Band minimum with Rashba spin–orbit coupling, in a rectangular lattice with plane group p2mg

A spin-½ particle in the infinite plane has H = p² + 0.3 p₁σy − 0.3 p₂σx + V, where p₁ and p₂ are the components of −i∇ along ∇x and across it (on the side of ∇y), and

V = −0.4 C₁ + 0.3 C₂ + 0.3 C₃
C₁ = cos y
C₂ = sin x sin y
C₃ = cos 2y

The coordinates are the phases bᵢ·r of the cell's reciprocal basis, so ∇² = ∂x² + 0.5∂y², with energies in units of ħ²b₁²/2m. Reciprocal vectors G = (h, j) have integer entries, and |G|² = h² + 0.5j². Bound its least energy E₁ over all Bloch vectors.

Bounds are rounded outwards (lower ones down, upper ones up), and squared distances are rounded up. Percentages come from the printed numbers.

Term by term V ≥ −(0.4×1 + 0.3×1 + 0.3×1) = −1, and subdividing the cell proves V ≥ v = −0.654. First bound E₀, the least energy of p² + V, whose eigenfunction is positive and so fully symmetric.

function | t = p² | mean square
f₁ = 1 | 0 | 1
f₂ = cos y | 0.5 | 1/2
f₃ = sin x sin y | 1.5 | 1/4
f₄ = cos 2y | 2 | 1/2
f₅ = sin x sin 2y | 3 | 1/4
f₆ = cos 3y | 4.5 | 1/2

C₁f₁ = f₂
C₂f₁ = f₃
C₃f₁ = f₄
Vf₁ = −0.4 f₂ + 0.3 f₃ + 0.3 f₄
C₁f₂ = (1/2) f₁ + (1/2) f₄
C₂f₂ = (1/2) f₅
C₃f₂ = (1/2) f₂ + (1/2) f₆
Vf₂ = −0.2 f₁ + 0.15 f₂ − 0.2 f₄ + 0.15 f₅ + 0.15 f₆

Orthogonal to f₁ and f₂, p² + V ≥ t + v ≥ 1.5 − 0.654 = 0.846. So E = −0.14 is a lower bound if the Schur complement of p² + V − E on f₁ and f₂ is nonnegative. Each other function lowers that by at most the product of its couplings over t + v − E, which leaves [[a, b], [b, c]], with
a = 0.14 − 0.0225/0.986 − 0.045/1.486 ≥ 0.0868
c = 0.395 − 0.02/1.486 − 0.005625/2.486 − 0.01125/3.986 ≥ 0.3764
|b| = |−0.2 + 0.03/1.486| ≤ 0.1799
As a > 0 and ac ≥ b², E₀ ≥ −0.14. From above, f₁ + u f₂ has energy (−0.4 u + 0.325 u²)/(1 + 0.5 u²), and u = 0.53 gives E₀ ≤ −0.105. More functions give −0.13081 ≤ E₀ ≤ −0.13080.

Without V the least energy is min [p² − 0.3 |p|] = −0.0225, so E₁ ≥ −0.6765. Multiplying the minimizing spinor plane wave by that eigenfunction gives E₁ ≤ E₀ − 0.0225 ≤ −0.1533. Completing squares, H = (p₁ + 0.15σy)² + (p₂ − 0.15σx)² − 0.045 + V. A gauge field, even a matrix one, can't bring the kinetic energy below that of the spinor's modulus, so this diamagnetic inequality gives E₁ ≥ E₀ − 0.045 ≥ −0.1759. Or give a share s of p² to the spin terms and the rest to V, and add the two parts' least energies. These rows include the best of s = 0.1, 0.2, …, 0.9:

s | spin part ≥ | lattice part ≥ | E₁ ≥
0.2 | −0.1125 | −0.1493 | −0.2618
0.4 | −0.0563 | −0.1741 | −0.2304
0.6 | −0.0375 | −0.2114 | −0.2489

V's symmetries, with the spin turned to match, and time reversal leave 1/4 of the zone, a quadrilateral with corners Γ = (0, 0), Y = (0, 1/2), X = (1/2, 0) and S = (1/2, 1/2). Keep 86 spinor waves, and use H ≥ p² − 0.3 |p| − 0.654 on the rest, with |p| ≥ |G| − max |k|, in a Schur complement at energy 0.4, to get a lower matrix. Cut the domain into cells, and let μ be the lower matrix's least eigenvalue at k, which is at most the lowest band there. For any point c, μ − |k − c|² is concave in k, so its least value at the corners bounds the whole cell. With rounded entries, eight triangles give E₁ ≥ −0.1679:

corners | μ there | c | squared distance to c | least difference
Γ, (0, 1/4), (1/8, 1/8) | −0.1436, −0.1537, −0.1625 | (0.09, 0.16) | 0.0209, 0.0122, 0.0019 | −0.1659
Γ, (1/4, 0), (1/8, 1/8) | −0.1436, −0.1528, −0.1625 | (0.14, 0.05) | 0.0209, 0.0134, 0.0031 | −0.1662
(0, 1/4), Y, (1/4, 1/4) | −0.1537, −0.1365, −0.1465 | (0.11, 0.31) | 0.0139, 0.0302, 0.0214 | −0.1679
(1/8, 1/8), (0, 1/4), (1/4, 1/4) | −0.1625, −0.1537, −0.1465 | (0.11, 0.21) | 0.0039, 0.0129, 0.0204 | −0.1669
(1/8, 1/8), (1/4, 0), (1/4, 1/4) | −0.1625, −0.1528, −0.1465 | (0.17, 0.1) | 0.0024, 0.0114, 0.0177 | −0.1649
(1/4, 0), X, (1/4, 1/4) | −0.1528, −0.0437, −0.1465 | (0.25, 0.1) | 0.0050, 0.0675, 0.0113 | −0.1578
(1/4, 1/4), Y, S | −0.1465, −0.1365, −0.0246 | (0.14, 0.36) | 0.0182, 0.0294, 0.1394 | −0.1659
(1/4, 1/4), X, S | −0.1465, −0.0437, −0.0246 | (1/4, 1/4) | 0, 0.0938, 0.0938 | −0.1465

Ritz's value at about (0.145, 0), found by the bisection below, gives E₁ ≤ −0.163393. The slack is the distance to the best upper bound, as a share of E₀ − E₁ ≈ 0.0326. Now bisect the worst cell repeatedly, each half keeping its parent's bound if that is better. Here the corner values and distances aren't rounded.

method | E₁ ≥ | slack | time
diamagnetic | −0.1759 | 38% | –
sharing, s = 0.4 | −0.2304 | 206% | –
two triangles | −0.1905 | 83% | 14 ms
eight triangles | −0.1675 | 13% | 88 ms
30 triangles | −0.163491 | 0.30% | 0.3 s
120 triangles | −0.163395 | 0.0061% | 1.4 s

So −0.163395 ≤ E₁ ≤ −0.163393. At Γ the band is at least −0.1436, so the minimum isn't there. The spin terms gain between 1.44 and 1.45 times what they do without V. At other couplings:

spin–orbit terms times | E₀ − E₁ | without V | a near-best k
0.5 | [0.0083, 0.0084] | 0.0056 | (0.07, 0)
1 | [0.0325, 0.0326] | 0.0225 | (0.14, 0)
1.5 | [0.0713, 0.0714] | 0.0506 | (0.20, 0.19)